Raising a lower bound with cutting planes, one fixed square at a time: one empty orbital and two lone pairs of nitrosomethane with its N–O bond stretched to 1.95 Å

Nitrosomethane (CH₃NO, SMILES CN=O), with its N–O bond stretched from 1.21 to 1.95 Å. We keep 4 electrons in 3 localized RHF/6-31G* orbitals, and freeze the other 20. Filled in the mean field: 1 = sp(N), 2 = p(O). Empty: 3 = p(N).

Let a_p and b_p remove an up and a down electron from orbital p, and E_pq = a_p†a_q + b_p†b_q. Then H = Σ h_pq E_pq + ½ Σ (pq|rs) (E_pq E_rs − δ_qr E_ps) is defined by these rounded integrals, with h_pq = h_qp and (pq|rs) = (qp|rs) = (rs|pq). Any others are set to zero. That can drop small repulsion integrals, apart from their mean field, which we add to h. With that and the rounding, this H is only a model of the active space. Energies are in millihartree.
h11 = −2003, h22 = −1731, h33 = −1644, h23 = −6
(11|11) = 795, (11|22) = 245, (11|33) = 650, (22|22) = 764, (22|33) = 269, (33|33) = 704
(13|13) = 94, (23|23) = 15
(11|23) = 42, (22|23) = −69, (33|23) = 46
(12|13) = 9

E₀ is the lowest energy of this finite-basis H for 4 electrons with total spin 0. ⟨H⟩ is linear in the moments γ_pq = ⟨E_pq⟩ and Γ(pq|rs) = ⟨E_pq E_rs⟩ − δ_qr γ_ps, the spin-free one- and two-electron reduced density matrices (RDMs). As H is real, we can take the state to be real, with γ_pq = γ_qp and Γ(pq|rs) = Γ(rs|pq) = Γ(qp|sr). Minimizing ⟨H⟩ over all values of the moments that meet a chosen set of necessary conditions is a semidefinite program, and gives a lower bound (the variational 2-RDM method, or bootstrap).

Our operators are the excitations E_pq, the triplet excitations M_pq = √6 b_p†a_q, the singlet pairs S_pq = b_q a_p + b_p a_q, the triplet pairs T_pq = √6 a_q a_p, the hole pairs S† and T†, and c_p = √2 a_p and c†. The square roots only clear fractions. Averaging a state over all directions of its spin leaves γ and Γ unchanged, so we always do so, for trial states too. Then γ and Γ determine the averages of our operators' products. Normal ordering gives
⟨E_pq†E_rs⟩ = δ_pr γ_qs + Γ(qp|rs)
⟨M_pq†M_rs⟩ = 3δ_pr γ_qs − Γ(qp|rs) − 2Γ(qs|rp)
⟨S_pq†S_rs⟩ = Γ(pr|qs) + Γ(ps|qr)
For holes, add 2δ_pq w_rs + 2δ_rs w_pq − δ_ps w_rq − δ_rq w_ps to each Γ(pq|rs), where w = δ − γ.

The N-representability conditions that we impose are:
- Sum rules, two for the number of electrons and one for the total spin: R = Σ γ_pp − 4, R_pq = Σ_r Γ(pq|rr) − 3γ_pq and V_pq = Σ_r Γ(pr|rq) are zero.
- Box bounds: 0 ≤ γ_pp ≤ 2, 0 ≤ Γ(pp|qq) ≤ 4, and any other γ is within ±1 and Γ within ±2.
- ⟨A†A⟩ ≥ 0 for each single operator A above.
- The square O†O has ⟨O†O⟩ ≥ 0 for every real combination O of the operators in a chosen basis, so that their moment matrix ⟨A†B⟩ is positive semidefinite. It has a block for each type of operator, and the constant 1 counts as type E. Complete blocks give the P (S, T), Q (S†, T†) and G (E, M) conditions. With only two holes, Q alone would already be exact.

This H is small enough to diagonalize, so we do that first. To make a trial state, we take the main kets of the exact lowest state, and optimize and round their amplitudes. This trial state, which we don't normalize, gives an upper bound. In its kets, pq creates the singlet pair a_p†b_q† + a_q†b_p†, and pp creates a_p†b_p†.
ψ = 200|11 22⟩ − 27|22 33⟩ − 2|11 33⟩
Its energy is U ≈ −4941.663, and its correlation energy, counted from its first ket, is 12.7. The orbitals hold 1.96, 2.00 and 0.04 electrons. By the gap we mean U minus the lower bound, and by a gain or loss a rise or fall of the lower bound. We also solve with complete blocks beforehand, and use that bound and E₀ to judge our progress and decide when to stop.

We start with an empty basis. The bound is then −5803.

Instead of enlarging the basis, we now add cutting planes: single conditions ⟨O†O⟩ ≥ 0, in which O has up to 5 terms with fixed coefficients. The problem is then a linear program. The most violated cut on a few operators is the lowest eigenvector of their moment matrix at the minimizer. We also try 1 − θ times that matrix plus θ times the trial state's, which favours an O that nearly annihilates ψ. The eigenvectors are scaled and rounded to integers.

If the square averages to −v at the minimizer and to s in ψ, then moving the minimizer a fraction v/(v + s) of the way to ψ satisfies the cut. So its gain has the ceiling gap × v/(v + s). At each step we search all the operators, in the basis or not, for small sets that give a violated cut, and shortlist up to ten by cheap estimates that use ψ. We make their cuts for θ = 0, 0.5, 0.8 and 0.95, and discard any that the minimizer satisfies. We try the rest by solving again, and keep the best. Those that we show or work through are picked afterwards: the winner, and a random sample that favours cuts from the same set. Choices are made before rounding, and ties or very near ties are broken arbitrarily. Gains, losses and computed bounds follow from the rounded gaps, so a very small gain or loss shows as zero. Moments, matrix entries, weights and other diagnostics are each rounded from unrounded values, so they can disagree in the last digits, or show as zero when small. Numbers are computed in floating point unless they are called proved. Proved bounds are rounded outwards, and the windows between them come from the printed numbers, as do percentages. By the minimizer we mean the optimal moments, taken near their analytic centre if they aren't unique.

The dual solution is a certificate: it writes ⟨H⟩ as the bound plus nonnegative terms, such as weighted squares. A term's slack is its value in ψ, so the slacks add up to the gap and show where the bound, or ψ, falls short. In a tight certificate, an operator's square can therefore have a large weight only if the operator nearly annihilates ψ. A certificate's split into squares isn't unique, so squares that we quote in different places can come from different splits.

Step 1. The gap is 861. We try 11 cuts, and show 5.
The minimizer has Γ(22|23) = 2 (0.00 in ψ; coefficient −138 in ⟨H⟩, counting every term with this moment) and γ23 = −0.67 (0.00 in ψ; coefficient −12 in ⟨H⟩). For A = M22 and B = M23,
⟨A†A⟩ = 3γ22 − 3Γ(22|22) = 0
⟨A†B⟩ = 3γ23 − 3Γ(22|23) = −8, ⟨B†B⟩ = 3γ33 − 2Γ(22|33) − Γ(23|32) = 0
In ψ, these entries are 0; 0, 0.00.
θ | O | ⟨O†O⟩ | in ψ | ceiling | gain
0 | A + B | −16 | <0.1 | 861 | 600
0.95 | 5 E23 + 3 E11 − 3 E22 + 3 E33 + E32 | −218 | 1.8 | 854 | 561
0 | 2 M22 + 2 M23 − M33 | −88 | <0.1 | 861 | 446
0.5 | 2 M22 + M32 | −18 | 5.9 | 648 | 275
0.95 | 4 S11† + 4 S23† + S33† | −177 | 0.8 | 857 | 50
We keep the square of M22 + M23. Since M23 puts an electron into the nearly full p(O), it nearly annihilates ψ, and its square averages to only 0.0006 there.

Step 2. The gap is 261.3. We try 19 cuts, and show 6.
Terms with most slack, taking at most one from each block: 94(2 + Γ(13|13)) has 163; 18(2 + Γ(12|13)) has 36.
The minimizer has Γ(13|13) = −2 (−0.27 in ψ; coefficient 94 in ⟨H⟩). For A = M13 and B = M31,
⟨A†A⟩ = 3γ33 − 2Γ(11|33) − Γ(13|31) = 0
⟨A†B⟩ = −3Γ(13|13) = 6, ⟨B†B⟩ = 3γ11 − 2Γ(11|33) − Γ(13|31) = 6
In ψ, these entries are 0.11; 0.80, 5.89.
θ | O | ⟨O†O⟩ | in ψ | ceiling | gain
0 | 2A − B | −18 | 3.1 | 223 | 141.0
0.8 | 3A − B | −30 | 2.1 | 244 | 156.6
0.95 | 5A − B | −54 | 0.6 | 258 | 169.2
0 | E12 + E13 + E31 | −10 | 1.5 | 227 | 58.0
0.8 | 3 E13 + E31 | −10 | 0.7 | 244 | 156.6
0.8 | 3 S33 + S11 | −20 | 1.4 | 244 | 156.6
We keep the square of 5 M13 − M31. To see why M13 and M31 go together, note that M13|22 33⟩ = −M31|11 22⟩. These kets have amplitudes −27 and 200 in ψ, so they cancel in M13 − 0.14 M31. Its square averages to 0.0001 in ψ, against 0.11 for M13 alone.

Step 3. The gap is 92.1. We try 10 cuts, and show 6.
Terms with most slack: 18(2 + Γ(12|13)) has 36; 15(2 + Γ(23|23)) has 30; 5.1(2 + Γ(12|31)) has 10.
The minimizer has Γ(12|13) = −2 (0.00 in ψ; coefficient 18 in ⟨H⟩) and Γ(11|23) = −2 (0.00 in ψ; coefficient 84 in ⟨H⟩). For A = M13, B = M21 and C = M31,
⟨A†A⟩ = 3γ33 − 2Γ(11|33) − Γ(13|31) = 0
⟨A†B⟩ = −3Γ(12|13) = 6, ⟨B†B⟩ = 3γ11 − 2Γ(11|22) − Γ(12|21) = 0
⟨A†C⟩ = −3Γ(13|13) = 0.60, ⟨B†C⟩ = −2Γ(11|23) − Γ(12|31) = 6, ⟨C†C⟩ = 3γ11 − 2Γ(11|33) − Γ(13|31) = 6
In ψ, these entries are 0.11; 0, 0.00; 0.80, 0, 5.89.
θ | O | ⟨O†O⟩ | in ψ | ceiling | gain
0 | 2A − 2B + C | −64 | 10 | 80 | 39.7
0.5 | 3A − 3B + C | −134 | 12 | 85 | 42.8
0.8 | A − B | −12 | 0.1 | 91 | 36.0
0.95 | 7A − 7B − C | −506 | <0.1 | 92 | 31.0
0 | E13 + E21 | −4.0 | 0.04 | 91 | 36.0
0.5 | M11 − M23 | −12 | <0.1 | 92 | 20.0
We keep the square of 3 M13 − 3 M21 + M31. Since M21 puts an electron into the nearly full p(O), it nearly annihilates ψ, and its square averages to only 0.0006 there.

Step 4. The gap is 49.3. We try 23 cuts, and show 6.
The minimizer has Γ(23|23) = −2 (−0.02 in ψ; coefficient 15 in ⟨H⟩). For A = S33 and B = S22,
⟨A†A⟩ = 2Γ(33|33) = 0
⟨A†B⟩ = 2Γ(23|23) = −4, ⟨B†B⟩ = 2Γ(22|22) = 4
In ψ, these entries are 0.07; −0.04, 4.00.
θ | O | ⟨O†O⟩ | in ψ | ceiling | gain
0 | 2A + B | −12 | 4.1 | 37 | 22.5
0.8 | 4A + B | −28 | 4.8 | 42 | 26.2
0.95 | 11A + B | −84 | 12 | 43 | 20.6
0.95 | 13 E23 + E32 | −50 | 1.5 | 48 | 28.8
0.8 | 4 M23 + 3 M33 − M32 | −114 | 5.4 | 47 | 10.6
0.5 | 2 S23 − 2 S33 − S22 | −36 | 4.3 | 44 | 11.0
We keep the square of 13 E23 + E32.

Step 5. The gap is 20.49. We try 8 cuts, and show 7.
Terms with most slack: 4.0(2 + Γ(12|31)) has 8; the square of M13 − M21 + 0.33 M31 with weight 3.0 has 3.9.
The minimizer has Γ(12|31) = −2 (0.00 in ψ; coefficient 18 in ⟨H⟩). For A = E21 and B = E31,
⟨A†A⟩ = γ11 + Γ(12|21) = 0
⟨A†B⟩ = Γ(12|31) = −2, ⟨B†B⟩ = γ11 + Γ(13|31) = 2
In ψ, these entries are 0.00; 0, 1.96.
θ | O | ⟨O†O⟩ | in ψ | ceiling | gain
0 | 2A + B | −6.0 | 2.0 | 15.4 | 6.33
0.8 | 4A + B | −14 | 2.0 | 17.9 | 7.50
0.95 | 14A + B | −54 | 2.0 | 19.8 | 3.00
0.95 | M11 − M23 | −6.0 | <0.01 | 20.5 | 4.00
0.8 | M11 − M23 − M33 | −12 | <0.1 | 20.5 | 4.00
0.5 | M12 − M13 | −6.0 | 0.21 | 19.8 | 4.00
0.95 | S12† + S13† | −4.0 | 0 | 20.5 | 4.00
We keep the square of 4 E21 + E31.

Step 6. The gap is 12.99. We try 14 cuts, and show 5.
The minimizer has Γ(12|13) = −0.59 (0.00 in ψ; coefficient 18 in ⟨H⟩). For A = E13 and B = E21,
⟨A†A⟩ = γ33 + Γ(13|31) = 0
⟨A†B⟩ = Γ(12|13) = −0.59, ⟨B†B⟩ = γ11 + Γ(12|21) = 0
In ψ, these entries are 0.04; 0, 0.00.
θ | O | ⟨O†O⟩ | in ψ | ceiling | gain
0 | A + B | −1.2 | 0.04 | 12.6 | 1.78
0.95 | 2B + A | −2.4 | 0.04 | 12.8 | 1.67
0.95 | 2 M21 − M13 | −7.1 | 0.11 | 12.8 | 1.78
0.95 | 2 S23† + S11† | −4.8 | 0.07 | 12.8 | 1.78
0.8 | 3 S11† + 3 S23† + S33† | −35 | 1.4 | 12.5 | 1.45
We keep the square of E13 + E21.

Step 7. The gap is 11.21. We try 6 cuts, and show 3.
The minimizer has Γ(12|31) = −0.25 (0.00 in ψ; coefficient 18 in ⟨H⟩) and γ23 = −0.14 (0.00 in ψ; coefficient −12 in ⟨H⟩). For A = E12 and B = E13,
⟨A†A⟩ = γ22 + Γ(12|21) = 0
⟨A†B⟩ = γ23 + Γ(12|31) = −0.39, ⟨B†B⟩ = γ33 + Γ(13|31) = 0
In ψ, these entries are 0.036; 0, 0.036.
θ | O | ⟨O†O⟩ | in ψ | ceiling | gain
0 | A + B | −0.78 | 0.072 | 10.3 | 3.92
0.95 | M23 + M33 | −2.3 | <0.01 | 11.2 | 3.92
0.95 | S12† + S13† | −1.6 | 0 | 11.2 | 3.92
We keep the square of E12 + E13.

Step 8. The gap is 7.29. We try 13 cuts, and show 6.
The minimizer has γ11 = 2 (1.96 in ψ). For A = S11† and B = S33†,
⟨A†A⟩ = 4 − 4γ11 + 2Γ(11|11) = 0
⟨A†B⟩ = 2Γ(13|13) = −0.40, ⟨B†B⟩ = 4 − 4γ33 + 2Γ(33|33) = 4
In ψ, these entries are 0.0716; −0.5303, 3.928.
θ | O | ⟨O†O⟩ | in ψ | ceiling | gain
0 | 9A + B | −3.2 | 0.18 | 6.9 | 4.45
0.5 | 8A + B | −2.4 | 0.03 | 7.2 | 5.00
0.95 | 15A + 2B | −8.0 | <0.01 | 7.3 | 5.32
0.95 | 15 M13 + 7 M21 − 2 M31 | −21 | <0.1 | 7.3 | 0.00
0.95 | 15 M13 − 2 M31 | −12 | <0.1 | 7.3 | 0.02
0.95 | 15 S11† − 8 S23† + 2 S33† | −15 | <0.1 | 7.3 | 0.00
We keep the square of 15 S11† + 2 S33†. Note that S11†|22 33⟩ = S33†|11 22⟩. These kets have amplitudes −27 and 200 in ψ, so they cancel in S11† + 0.14 S33†. Its square averages to 0.00010 in ψ, against 0.072 for S11† alone.

Step 9. The gap is 1.967. We try 12 cuts, and show 5.
Terms with most slack: the square of E23 + 0.08 E32 with weight 97 has 0.9; the square of E12 + E13 with weight 5.0 has 0.36.
The minimizer has Γ(11|23) = −0.34 (0.00 in ψ; coefficient 84 in ⟨H⟩). For A = M11 and B = M23,
⟨A†A⟩ = 3γ11 − 3Γ(11|11) = 0
⟨A†B⟩ = −Γ(11|23) − 2Γ(12|31) = 0.156, ⟨B†B⟩ = 3γ33 − 2Γ(22|33) − Γ(23|32) = 0
In ψ, these entries are 0; 0, 0.001.
θ | O | ⟨O†O⟩ | in ψ | ceiling | gain
0 | A − B | −0.31 | 0.001 | 1.96 | 0.520
0.5 | M11 − M23 − M33 | −0.62 | 0.001 | 1.96 | 0.520
0.95 | M23 + M33 | −0.31 | 0.001 | 1.96 | 0.520
0.95 | 15 S33 + 2 S11 − 2 S23 | −5.6 | 0.24 | 1.89 | 0.468
0.5 | S12† + S13† | −0.21 | 0 | 1.97 | 0.520
We keep the square of M11 − M23.

Step 10. The gap is 1.447. We try 23 cuts, and show 9.
Terms with most slack: the square of E23 + 0.08 E32 with weight 97 has 0.86; the square of E13 + E21 with weight 9.0 has 0.32.
The minimizer has Γ(12|13) = −0.026 (0.000 in ψ; coefficient 18 in ⟨H⟩) and γ11 = 1.948 (1.964 in ψ). For A = E21 and B = E13,
⟨A†A⟩ = γ11 + Γ(12|21) = 0
⟨A†B⟩ = Γ(12|13) = −0.026, ⟨B†B⟩ = γ33 + Γ(13|31) = 0.052
In ψ, these entries are 0.0002; 0, 0.036.
θ | O | ⟨O†O⟩ | in ψ | ceiling | gain
0 | 2A + B | −0.052 | 0.037 | 0.85 | 0.233
0.5 | 3A + B | −0.10 | 0.038 | 1.05 | 0.285
0.8 | 6A + B | −0.26 | 0.043 | 1.24 | 0.141
0.95 | 18A + B | −0.88 | 0.10 | 1.30 | 0.047
0.8 | 6 M21 − M13 | −0.78 | 0.13 | 1.24 | 0.141
0.5 | 13 M13 − 2 M31 | −0.94 | 0.35 | 1.05 | 0.095
0 | 6 M22 − 6 M33 − M32 | −3.9 | 5.9 | 0.58 | 0.000
0.8 | 6 S23† + S11† | −0.52 | 0.072 | 1.27 | 0.141
0 | 6 S11† + S33† | −0.16 | 0.14 | 0.77 | 0.069
We keep the square of 3 E21 + E13.

Step 11. The gap is 1.162. We try 18 cuts, and show 9.
The minimizer has Γ(23|23) = −0.30 (−0.02 in ψ; coefficient 15 in ⟨H⟩) and Γ(22|22) = 1.965 (2.000 in ψ). For A = S22† and B = S33†,
⟨A†A⟩ = 4 − 4γ22 + 2Γ(22|22) = 0
⟨A†B⟩ = 2Γ(23|23) = −0.604, ⟨B†B⟩ = 4 − 4γ33 + 2Γ(33|33) = 3.83
In ψ, these entries are 0.0004; −0.04, 3.93.
θ | O | ⟨O†O⟩ | in ψ | ceiling | gain
0 | 6A + B | −3.4 | 3.5 | 0.57 | 0.016
0.5 | 10A + B | −8.3 | 3.2 | 0.84 | 0.024
0.8 | 20A + B | −20 | 2.5 | 1.03 | 0.420
0.95 | 40A + B | −44 | 1.4 | 1.13 | 0.785
0 | 2 M23 + M22 | −0.052 | 0.0024 | 1.11 | 0.026
0 | 6 M23 − M32 | −5.1 | 5.2 | 0.58 | 0.016
0.8 | 6 S22† + 5 S11† + S33† | −7.3 | 0.28 | 1.12 | 0.000
0 | 6 S11† + S33† | −0.18 | 0.14 | 0.65 | 0.025
0.8 | 2 S22† − S23† | −0.035 | 0.0016 | 1.11 | 0.026
We keep the square of 40 S22† + S33†.

Step 12, showing only what we keep:
step | gap | θ | O | ⟨O†O⟩ | in ψ | ceiling | gain
12 | 0.377 | 0.8 | 17 S23† + S11† | −0.48 | 0.072 | 0.33 | 0.128

With 12 cuts, the bound is −4941.912 and the gap is 0.249. We stop here, because our limited search finds no candidate that gains much, though a wider one might. These are the cuts' weights in the final certificate, and what each is now worth:
step | gain when added | weight now | loss if removed now
1 | 600 | 38 | 460
2 | 169.2 | 0.0020 | 0.034
3 | 42.8 | 0 | 0.000
4 | 28.8 | 0 | 0.000
5 | 7.50 | 0 | 0.000
6 | 1.78 | 0 | 0.000
7 | 3.92 | 0 | 0.000
8 | 5.32 | 0.78 | 6.26
9 | 0.520 | 1.7 | 0.519
10 | 0.285 | 0 | 0.000
11 | 0.785 | 0.094 | 0.913
12 | 0.128 | 0.26 | 0.128
Putting the cuts' terms into the basis instead (16 more operators), so that the solver can choose the coefficients, leaves a gap of 0.002.

For comparison, we can always take the most violated cut that we find, with θ = 0. To offset the factors √6, we divide the violations in blocks M, T and T† by 3 before comparing them. That gives these cuts and gaps: S11 + S23 + S33 → 719; S11† + S22† − S23† → 591; S11† − S22† + S23† → 243.3; S11† + S22† + S33† → 183.3; 2 S23 − 2 S33 + S22 → 166.0; S11† − S22† − S23† → 125.8; 2 S33 + S11 − S23 → 59.1; 3 S33 + 2 S23 + S11 → 51.3; S11† + S22† + S23† → 38.0; 4 S33 + S11 + S22 → 30.5. After as many cuts, the search above had 1.162.

Completing every block, which gives all of P, Q and G, would leave a gap of 0.002. Adding the T1 and T2 conditions as well, ⟨O†O + OO†⟩ ≥ 0 for every cubic O, would leave 0.002.

For a proof in whole numbers, we take the conditions that we chose, and leave out operators or split blocks wherever that loses little. We then search for whole numbers near their sum-of-squares certificate for 4000⟨H⟩, by lattice reduction and simulated annealing, having found nothing good enough for 20⟨H⟩, 40⟨H⟩, 100⟨H⟩, 400⟨H⟩ or 1000⟨H⟩.

Single squares, with |O|² = O†O: 153333|M22 + M23|² + 6667|M11 − M23|² + 9|5 M13 − M31|² + 583149|S22†|² + 664708|S13†|² + 579683|S12†|² + 3131|15 S11† + 2 S33†|² + 375|40 S22† + S33†|² + 1059|17 S23† + S11†|²
Sum rules: −2195543 R + 589986 R11 − 189669 R22 + 322666 R23 + 1279618 R33 − 391053 V11 − 188630 V22 + 45332 V23 + 102579 V33
Subtract the averages of all these from 4000⟨H⟩. For example, these coefficients of 4000⟨H⟩ split as follows:
γ23: −48000 = 919998 (single squares) − 967998 (sum rules)
Γ(11|23): 336000 = 13334 (single squares) + 322666 (sum rules)
Γ(12|13): 72000 = 72012 (single squares) − 12 (remainder)
Γ(13|13): 376000 = 375990 (single squares) + 10 (remainder)
Γ(13|31): 376000 = 664474 (single squares) − 288474 (sum rules)
Γ(23|23): 60000 = 60000 (single squares)
Γ(23|32): 60000 = 146051 (single squares) − 86051 (sum rules)
The remainder is −19489384 − 139133γ22 + 77γ33 + 66156Γ(11|33) − 12Γ(12|13) + 10Γ(13|13) + 2Γ(23|33) + 5Γ(33|33), which by the box bounds is at least −19767698.
So E₀ ≥ −19767698/4000. The computed bound was −4941.912, so this shorter proof gives up 0.013.

With the trial state, we have proved −4941.925 ≤ E₀ ≤ −4941.663, a window of 0.262, or 2.1% of ψ's correlation energy. Our earlier diagonalization gave E₀ ≈ −4941.666, so the lower bound is off by 0.259 and the upper by 0.003.